How much frustration a ferromagnet on a five-coordinated tetragonal net survives, J = (J₁, −1, −1)

Spins 1/2 sit on an infinite five-coordinated tetragonal net. Its 3D cell has eight sites (A1 to A8), and A3(0,0,−1) is A3 shifted by (0,0,−1) cells. Each cell's 20 bonds form three symmetry classes:
class 1, J₁ > 0: A1–A6, A2–A8, A3–A4, A5–A7 (making dimers)
class 2, J₂ = −1: A1–A3, A1–A3(0,0,−1), A2–A5, A2–A5(0,0,−1), A4–A6, A4–A6(0,0,1), A7–A8, A7–A8(0,0,1) (making chains)
class 3, J₃ = −1: A1–A2, A1–A2(0,−1,0), A3–A7(0,−1,0), A3–A7(−1,−1,0), A4–A5, A4–A5(−1,0,0), A6–A8(−1,0,0), A6–A8(−1,−1,0) (making chains)
H = Σ J Sᵢ·Sⱼ counts each bond once, with ħ = 1. Bound J₁*, the largest J₁ at which the fully polarized state is a ground state.

Bounds are rounded outwards (lower ones down, upper ones up), and a tiny safety margin can shift even round values. Gaps come from the printed bounds.

Let p₁, p₂, p₃ average the singlet projector Π = 1/4 − S·S by class. A cell's energy exceeds the polarized state's by −4J₁p₁ + 8p₂ + 8p₃. Three spins obey aΠ₁₂ + bΠ₂₃ ≥ Π₁₃/(1/a + 1/b) for a, b > 0, like conductances in series. The path A1–A3–A7(−1,−1,0)–A8(−1,−1,0)–A6 spans a class-1 bond. Sharing each ferromagnetic coupling among that path's symmetry copies gives 1 to each of its two class-2 bonds and 1 to each of its two class-3 bonds. So J₁* ≥ 1/(2 × 1 + 2 × 1) = 1/4.

To test magnons of long wavelength, tilt the spins by small angles proportional to u = 0, 0, 2, 0, 0, 2, 8, 8 on A1, A2, A3, A4, A5, A6, A7, A8, growing by 3, 3 and 0 per cell along the axes. A bond's Π is then proportional to (Δu)², and by class Σ(Δu)² is 2 × 2² + 2 × 8² = 136, 4 × 2² = 16 and 4 × 3² = 36. So J₁* ≤ (16 + 36)/136 = 13/34 < 0.383.

This optimized state lies below the polarized one for J₁ over its entry, by interval arithmetic.
state | J₁* ≤
one magnon, with Bloch phases (0°, 1°, 0°) per cell | 0.382
A search for compact bound states of two, three or four magnons found none that beats one magnon.

Spread the coefficients of −4J₁p₁ + 8p₂ + 8p₃ over a cluster to make an operator W, perhaps with added terms whose weights cancel over equivalent places. If W ≥ 0, then summing its symmetry copies shows that no state lies below the polarized one, so J₁* ≥ J₁. Here are six of 50 clusters tried with tuned weights, each the best trade-off of bound and simplicity in its size range, except V, picked as a weaker contrast:
I, a class-2 bond with two of its eight neighbours and two further sites: A1, A3, A2(0,−1,0), A7(0,−1,0), A5(0,−1,0), A8(0,−1,0)
II, a square with five of its twelve neighbours: A1, A3, A4, A6, A2, A5, A7(−1,−1,0), A8(−1,−1,0), A1(0,0,1)
III, a class-2 bond with six of its eight neighbours and two further sites: A1, A3, A4, A6, A2, A7(−1,−1,0), A1(0,0,1), A3(0,0,−1), A5, A8(−1,−1,0)
IV, a class-1 bond with six of its eight neighbours and four further sites: A1, A6, A2, A8(−1,−1,0), A3, A4, A3(0,0,−1), A4(0,0,−1), A5, A5(0,0,−1), A7(−1,−1,0), A7(−1,−1,−1)
V, a square with eight of its twelve neighbours: A1, A3, A4, A6, A2, A5, A7(−1,−1,0), A8(−1,−1,0), A2(0,−1,0), A5(−1,0,0), A7(0,−1,0), A8(−1,0,0)
VI, a class-1 bond with its eight neighbours and four further sites: A1, A6, A2, A8(−1,−1,0), A2(0,−1,0), A8(−1,0,0), A3, A4, A3(0,0,−1), A4(0,0,−1), A5, A5(0,0,−1), A7(−1,−1,0), A7(−1,−1,−1)
The table has the best J₁ at which a search by Newton's method certified each, to 0.001, with the number of free weights in brackets.
cluster | sites | equal weights | tuned weights | added pair terms | added four-site terms | gap relative to 0.382 | seconds
I | 6 | 0.235 | 0.249 (1) | 0.333 (2) | none free | 13% | 0.3
II | 9 | 0.307 | 0.342 (8) | 0.351 (23) | not run | 8.1% | 0.9
III | 10 | 0.285 | 0.343 (4) | 0.354 (11) | not run | 7.3% | 1
IV | 12 | 0.294 | 0.352 (3) | 0.356 (8) | not run | 6.8% | 1
V | 12 | 0.199 | 0.341 (2) | 0.376 (4) | not run | 1.6% | 2
VI | 14 | 0.241 | 0.352 (4) | 0.381 (10) | not run | 0.26% | 6

At J₁ = 0.35, number the sites of IV from 1 to 12 and share out these weights evenly:
Π, class 1, total −1.4: −0.7 over 1–2; −0.7 over 5–6, 7–8
Π, class 2, total 8: 3.2 over 1–5, 1–7, 2–6, 2–8; 4.8 over 3–9, 3–10, 4–11, 4–12
Π, class 3, total 8: 4 over 1–3, 2–4; 4 over 5–11, 6–9, 7–12, 8–10
Interval Cholesky factorization proves W ≥ 0.0021 outside the polarized multiplet, where it vanishes, so J₁* ≥ 0.35. The table's 0.352 comes from a separate certificate at that J₁, with the weights tuned to seven decimals.

The best lower bound is the table's entry for VI with added pair terms, whose certificate isn't printed. So 0.381 ≤ J₁* ≤ 0.382. The two sides are only 0.001 apart.